A band-filling lower bound for the Hubbard model on the CdSO₄ net at n = 1/2

Spin-½ electrons move on an infinite three-dimensional lattice with sites A and B in each cell. Each cell's bonds, with the far end's cell offset in brackets, are of two types:
  α: A–B, B–A(0,0,1)
  β: A–A(1,0,0), B–B(0,1,0)
Each site has four bonds.

  H = −Σ_bonds t T_ij + Σ_sites U d_i,

with T_ij = Σ_σ (c†_iσ c_jσ + h.c.), n_i = n_i↑ + n_i↓ and d_i = n_i↑ n_i↓. Here t = 1 and U = 6. There are n = 1/2 electrons per site, or 1 per cell, and e is the ground-state energy per site. How well does Pauli's principle for the Hubbard operators bound e?

Bounds are rounded outwards (lower ones down, upper ones up). Gaps and percentages come from the printed numbers.

All sites are equivalent, so a ground state averaged over lattice symmetries and spin rotations has ⟨n_iσ⟩ = 1/4. Split c_σ into ξ_σ = c_σ(1 − n_−σ) and η_σ = c_σ n_−σ. Their mean anticommutators are 3/4 and 1/4, with no cross term. On a site Σ_σ η†η = 2d and ξ†η = 0, so for any μ and λ, H − μN is a quadratic form in (ξ, η). Each level ε of the hopping matrix gives it the block [[ε − μ, ε − λ], [ε − λ, ε − μ + 3]]. Since 0 ≤ A†A ≤ {A, A†} for any sum A of these operators, the matching block of occupations lies between 0 and diag(3/4, 1/4). Its least energy f is the sum of the negative eigenvalues of that diagonal matrix times the form's block. They solve E² − τE + D = 0, with τ the product's trace and D its determinant. With both spins,
  e ≥ 0.5μ + 2 avg f(ε),
where avg is the mean over the levels.

At wave vector k the levels solve ε² + (2 cos k₁ + 2 cos k₂)ε − 2 − 2 cos k₃ + 2 cos(k₁ + k₂) + 2 cos(k₁ − k₂) = 0. Let w sum the products of t over the walks of j steps from A to each site. By j:
    1: 1 on A(−1,0,0), B(0,0,−1), B, A(1,0,0). Σw² = 4.
    2: 4 on A; 1 on A(−2,0,0), B(−1,0,−1), B(−1,0,0), B(0,−1,−1), B(0,−1,0), A(0,0,−1), A(0,0,1), B(0,1,−1), B(0,1,0), B(1,0,−1), B(1,0,0), A(2,0,0). Σw² = 28.
    3: 7 on 4 sites; 2 on 6 sites; 1 on 24 sites. Σw² = 244.
    4: 28 on A; 12 on A(0,0,−1), A(0,0,1); 11 on 8 sites; 10 on A(−2,0,0), A(2,0,0); 4 on 4 sites; 3 on 4 sites; 2 on 18 sites; 1 on 32 sites. Σw² = 2444.
    5: 62 on B(0,0,−1), B; 60 on A(−1,0,0), A(1,0,0); 30 on A(0,−1,0), A(0,1,0); 28 on 4 sites; 18 on 8 sites; 17 on 6 sites; 15 on 8 sites; 13 on A(−3,0,0), A(3,0,0); 6 on 4 sites; 4 on 16 sites; 3 on 20 sites; 2 on 14 sites; 1 on 40 sites. Σw² = 26964.
    6: 244 on A; 135 on A(0,0,−1), A(0,0,1); 124 on 8 sites; 103 on A(−2,0,0), A(2,0,0); 72 on 4 sites; 50 on 4 sites; 42 on 8 sites; 39 on 8 sites; 38 on A(0,−2,0), A(0,2,0); 25 on 16 sites; 24 on A(0,0,−2), A(0,0,2); 22 on 4 sites; 19 on 8 sites; 16 on A(−4,0,0), A(4,0,0); 8 on 4 sites; 6 on 32 sites; 5 on 4 sites; 4 on 20 sites; 3 on 20 sites; 2 on 10 sites; 1 on 48 sites. Σw² = 318700.
The moment M_j = avg ε^j is (−1)^j w at the start, and M_2j = Σw². So M_2 = 4, M_4 = 28, M_6 = 244 and M_8 = 2444, and odd ones vanish.

A site's |t| add up to 4, so x = ε/4 lies in [−1, 1], and any polynomial p(x) ≤ f there gives a bound. It suffices that p ≤ 0, p ≤ τ and p² − τp + D ≥ 0, which exact root isolation confirms. The mean of x^j is M_j/4^j, shown rounded where it is long.
  μ = −0.7, λ = −1.9: τ = ε + 1.45, D = 0.1125ε − 0.19125, p = −1.525x² + 1.066x − 0.205, and −0.35 + 2(−0.205 − 1.525 × 0.25) gives e ≥ −1.5225.
  μ = −1.6, λ = −2.5: τ = ε + 2.35, D = 0.225ε + 0.208125, p = −0.787x⁴ + 1.214x³ − 0.553x² + 0.065x − 0.003, and −0.8 + 2(−0.003 − 0.553 × 0.25 − 0.787 × 0.10938) gives e ≥ −1.2547.
  μ = −1.4, λ = −2.4: τ = ε + 2.15, D = 0.1875ε + 0.075, p = 0.878x⁶ − 0.843x⁵ − 1.26x⁴ + 1.858x³ − 0.698x² + 0.066x − 0.002, and −0.7 + 2(−0.002 − 0.698 × 0.25 − 1.26 × 0.10938 + 0.878 × 61/1024) gives e ≥ −1.2241.
For the last, with each entry rounded from its exact value:
ε | τ | D | roots | f | p
−4 | −1.850 | −0.675 | −2.162, 0.312 | −2.162 | −2.163
−3 | −0.850 | −0.488 | −1.242, 0.392 | −1.242 | −1.270
−2 | 0.150 | −0.300 | −0.478, 0.628 | −0.478 | −0.480
−1 | 1.150 | −0.113 | −0.091, 1.241 | −0.091 | −0.095
0 | 2.150 | 0.075 | 0.035, 2.115 | 0 | −0.002
1 | 3.150 | 0.263 | 0.086, 3.064 | 0 | −0.006
2 | 4.150 | 0.450 | 0.111, 4.039 | 0 | −0.003
3 | 5.150 | 0.638 | 0.127, 5.023 | 0 | −0.004
4 | 6.150 | 0.825 | 0.137, 6.013 | 0 | −0.001

Upper bounds come from trial states. Uncorrelated sites, filled at random so as to minimize just the on-site terms, have energy 0. A Hartree–Fock state in a doubled cell (local spins up to 0.15, hardly any net spin) gives e ≤ −0.9174. Separate rods holding 3/4 of the bonds, in matrix-product states of bond dimension 50, give e ≤ −0.8301. A gap is the distance from a lower bound to −0.9174, relative to the energy 0.9174 gained over the uncorrelated sites.

Higher degrees use longer walks:
highest degree allowed | μ | λ | lower bound | gap | seconds
2 | −0.7 | −1.9 | −1.5225 | 66% | 0.2
4 | −1.6 | −2.5 | −1.2547 | 37% | 0.2
6 | −1.4 | −2.4 | −1.2241 | 33% | 0.2
8 | −1.4 | −2.29 | −1.2088 | 32% | 0.3
12 | −1.42 | −2.23 | −1.2020 | 31% | 0.4
16 | −1.47 | −2.19 | −1.1982 | 31% | 0.5
24 | −1.48 | −2.17 | −1.1960 | 30% | 1

Bounding the two parts of H separately gives −1.2883 for the free band (at degree 24) and 0 for the on-site term, a gap of 40%. The table's last row closes 25% of that. With λ = μ, so that no multiple of ξ†η = 0 is added to H − μ Σ c†c, degree 24 gives −1.2404 in place of −1.1960.

Anderson's bound instead spreads one cell of H − μN over equivalent terms of an operator h on the sites A000 B000 A010 B010 A011 B020, numbered from 1, and takes its lowest level over all particle numbers. Sites are named by position, so B100 is site B of cell (1,0,0). The best weights, at μ = −0.77, round to
  h = −0.48 T_12 − 1.52(T_34 + T_45)/2 − 1.27 T_24 − 0.73 T_46 − 0.14 d_1 + 2.35 d_2 + 2.09(d_3 + d_5)/2 + 6.77 d_4 + 0.93 d_6 + 0.29 n_1 + 0.52 n_2 − 0.2(n_3 + n_5)/2 + 1.01 n_4 − 0.08 n_6.
With 0, 1, 2, … electrons the lowest levels are about 0.00, −1.32, −2.144, −2.146, −2.149, −2.122, −1.91, −1.16, −0.31, 0.76, 2.51, 6.77, 15.08. The proved minimum gives e ≥ [−2.1493 − 0.77]/2 ≥ −1.4597. A separate certificate, not shown, has less rounded coefficients, and its own minimum over all particle numbers gives −1.4577.
Below, U varies, and new upper bounds are from mean-field states.
U | separate parts | degree 24 | cluster | upper bound
1.5 | −1.2883 | −1.2317 | −1.6015 | −1.1839
3 | −1.2883 | −1.2113 | −1.5409 | −1.0901
6 | −1.2883 | −1.1960 | −1.4577 | −0.9174
12 | −1.2883 | −1.1844 | −1.3679 | −0.8763
24 | −1.2883 | −1.1762 | −1.2916 | −0.8763
The cluster never beats the degree-24 bound here.

Result: −1.1960 ≤ e ≤ −0.9174, a gap of 30%. The lower bound comes from band filling at degree 24, by a separate certificate that is not shown.